Building a superpotential for a linear potential with an exponential centre, one function at a time

In the continuum in three dimensions, H = −∇² + V(r) (ħ = 1, mass ½), with V(r) = r + 8e^(−r). Bound the lowest level E with ℓ = 3 and with ℓ = 6 by factorizing H. Errors are relative to the kinetic energy.

Bounds are rounded outwards (lower ones down, upper ones up). Errors come from the printed numbers, unless stated otherwise; those marked "under" are worst cases, rounded up.

For ℓ = 3 and any φ(r), let A = d/dr − 4/r + φ. On reduced radial functions H = A†A + L, where L = V + φ′ + 8φ/r − φ², so E ≥ inf L (Barta), as A†A ≥ 0. If the solution of Au = 0 has a finite norm and energy, it gives the upper bound ⟨L⟩. Maximizing inf L is a convex problem. Of 32 candidate terms, each step adds the one that does best and can be rounded and proved in interval arithmetic, with near ties going to the shorter formula. A few of the others, picked by rank, are compared with it, using unrounded and uncertified optima. The tables give each step's bounds, L at a few radii, and the time to round and prove the lower bound. Errors are measured from the middle of the node count's interval.

1. Alone, r/√(100 + r²) leaves an error of 3.3%. Using r/(100 + r²) instead would make it 1.9 times as large, and using r e^(−0.01r²) instead would make it 2.1 times as large. With φ = 3.5r/√(100 + r²), L = r + 31.5/√(100 + r²) − 12.25r²/(100 + r²) + 8e^(−r) − 3.5r²/(100 + r²)^(3/2) ≥ 5.336, tightest at r ≈ 3.9. Here u = r⁴ exp(−3.5√(100 + r²)).
2. Adding r e^(−r) removes 96% of the error. That gain would be 81% as large with r e^(−0.25r²), under 1% with e^(−r) and under 1% with a constant. With φ = 3.529r/√(100 + r²) − 0.505r e^(−r), L = r + 31.761/√(100 + r²) − 12.453841r²/(100 + r²) + 3.455e^(−r) + 0.505r e^(−r) − 3.529r²/(100 + r²)^(3/2) + 3.56429r²e^(−r)/√(100 + r²) − 0.255025r²e^(−2r) ≥ 5.3805, tightest at r ≈ 2.9 and 4.9. Here u = r⁴ exp(−3.529√(100 + r²) − 0.505e^(−r) − 0.505r e^(−r)).
3. Adding r/(4 + r²) removes 34% of the error. That gain would be 99% as large with r e^(−0.5r), 69% with e^(−0.2r) and 4.9% with 1/r. With φ = 3.5r/√(100 + r²) − 0.57r e^(−r) + 0.0723r/(4 + r²), φ′ = 350/(100 + r²)^(3/2) + 0.57(r − 1)e^(−r) − 0.0723(2 + r)(r − 2)/(4 + r²)² and L ≥ 5.3812, tightest at r ≈ 2.8 and 4.4.
4. Adding r e^(−0.01r²) removes 93% of the error. That gain would be 88% as large with r/(100 + r²). With φ = 3.86r/√(100 + r²) − 0.695r e^(−r) + 0.281r/(4 + r²) − 0.048651r e^(−0.01r²), φ′ = 386/(100 + r²)^(3/2) + 0.695(r − 1)e^(−r) − 0.281(2 + r)(r − 2)/(4 + r²)² + 0.00097302(r² − 50)e^(−0.01r²) and L ≥ 5.382458, tightest at r ≈ 1.3, 3.1 and 4.8.
5. Adding r/(100 + r²) removes 65% of the error. That gain would be 96% as large with r e^(−0.04r²). With φ = 3.6r/√(100 + r²) − 0.679r e^(−r) + 0.242r/(4 + r²) − 0.099r e^(−0.01r²) + 7.9721r/(100 + r²), φ′ = 360/(100 + r²)^(3/2) + 0.679(r − 1)e^(−r) − 0.242(2 + r)(r − 2)/(4 + r²)² + 0.00198(r² − 50)e^(−0.01r²) − 7.9721(10 + r)(r − 10)/(100 + r²)² and L ≥ 5.382523, tightest at r ≈ 2.2 and 3.6.

A validated node count gives 5.38255785 < E < 5.38255787, with a kinetic energy near 1.41.
step | lower | error | upper | error | L(2) | L(2.8) | L(3.6) | L(4.6) | L(6) | time
1 | 5.336 | 3.3% | 5.3864 | 0.27% | 5.687 | 5.405 | 5.339 | 5.347 | 5.399 | 20 ms
2 | 5.3805 | 0.15% | 5.382569 | 0.00079% | 5.3969 | 5.3807 | 5.3818 | 5.3809 | 5.3901 | 30 ms
3 | 5.3812 | 0.096% | 5.3825668 | 0.00063% | 5.3879 | 5.3812 | 5.3818 | 5.3813 | 5.3991 | 50 ms
4 | 5.382458 | 0.0071% | 5.38255805 | 0.000013% | 5.382565 | 5.382483 | 5.382492 | 5.382467 | 5.38451 | 0.1 s
5 | 5.382523 | 0.0025% | 5.382557875 | under 2×10⁻⁶% | 5.382576 | 5.382553 | 5.382525 | 5.382542 | 5.382854 | 0.1 s

Refitting without one term multiplies the final unrounded error by 86 (r/√(100 + r²)), 120 (r e^(−r)), 18 (r/(4 + r²)), 7.3 (r e^(−0.01r²)) and 2.9 (r/(100 + r²)). At step 5 the dual optimum (uncertified), the lowest-energy distribution that these terms can't rule out, puts probabilities 0.163, 0.661 and 0.176 at r ≈ 2.26, 3.62 and 5.25. Its ⟨r⟩ ≈ 3.69 and ⟨V⟩ ≈ 3.97 compare with the true 3.68 and 3.97.

For ℓ = 6, L = V + φ′ + 14φ/r − φ².

1. Alone, r e^(−0.05r) leaves an error of 1.2%. Using r e^(−0.0025r²) instead would make it 1.7 times as large, and using r/(400 + r²) instead would make it 2.6 times as large. With φ = 0.39r e^(−0.05r), L = r + 5.85e^(−0.05r) − 0.0195r e^(−0.05r) − 0.1521r²e^(−0.1r) + 8e^(−r) ≥ 7.225, tightest at r ≈ 4.7.
2. Adding r/(4 + r²) removes 91% of the error. That gain would be 99% as large with r/√(1 + r²). With φ = 0.412r e^(−0.05r) − 0.462r/(4 + r²), L = r + 6.18e^(−0.05r) − 0.0206r e^(−0.05r) − 0.169744r²e^(−0.1r) − 6.93/(4 + r²) + 0.380688r²e^(−0.05r)/(4 + r²) + 8e^(−r) + 0.710556r²/(4 + r²)² ≥ 7.2492, tightest at r ≈ 3.9 and 5.8.
3. Adding r e^(−0.5r) removes 44% of the error. That gain would be 66% as large with r e^(−0.25r²). With φ = 0.43r e^(−0.05r) − 1.67r/(4 + r²) + 0.334r e^(−0.5r), φ′ = 0.0215(20 − r)e^(−0.05r) + 1.67(2 + r)(r − 2)/(4 + r²)² + 0.167(2 − r)e^(−0.5r) and L ≥ 7.2502, tightest at r ≈ 3.5 and 5.4.

A validated node count gives 7.25145 < E < 7.25146, with a kinetic energy near 2.26.
step | lower | error | upper | error | L(3) | L(3.9) | L(4.9) | L(5.9) | L(8) | time
1 | 7.225 | 1.2% | u ∉ L² | – | 7.369 | 7.247 | 7.226 | 7.257 | 7.446 | 10 ms
2 | 7.2492 | 0.10% | u ∉ L² | – | 7.2641 | 7.2495 | 7.2506 | 7.2493 | 7.3016 | 40 ms
3 | 7.2502 | 0.056% | u ∉ L² | – | 7.2517 | 7.2505 | 7.2504 | 7.2510 | 7.2975 | 60 ms

At step 3 the dual optimum (uncertified), the lowest-energy distribution that these terms can't rule out, puts probabilities 0.26 and 0.74 at r ≈ 3.5 and 5.4. Its ⟨r⟩ ≈ 4.91 and ⟨V⟩ ≈ 5.00 compare with the true 4.90 and 4.99.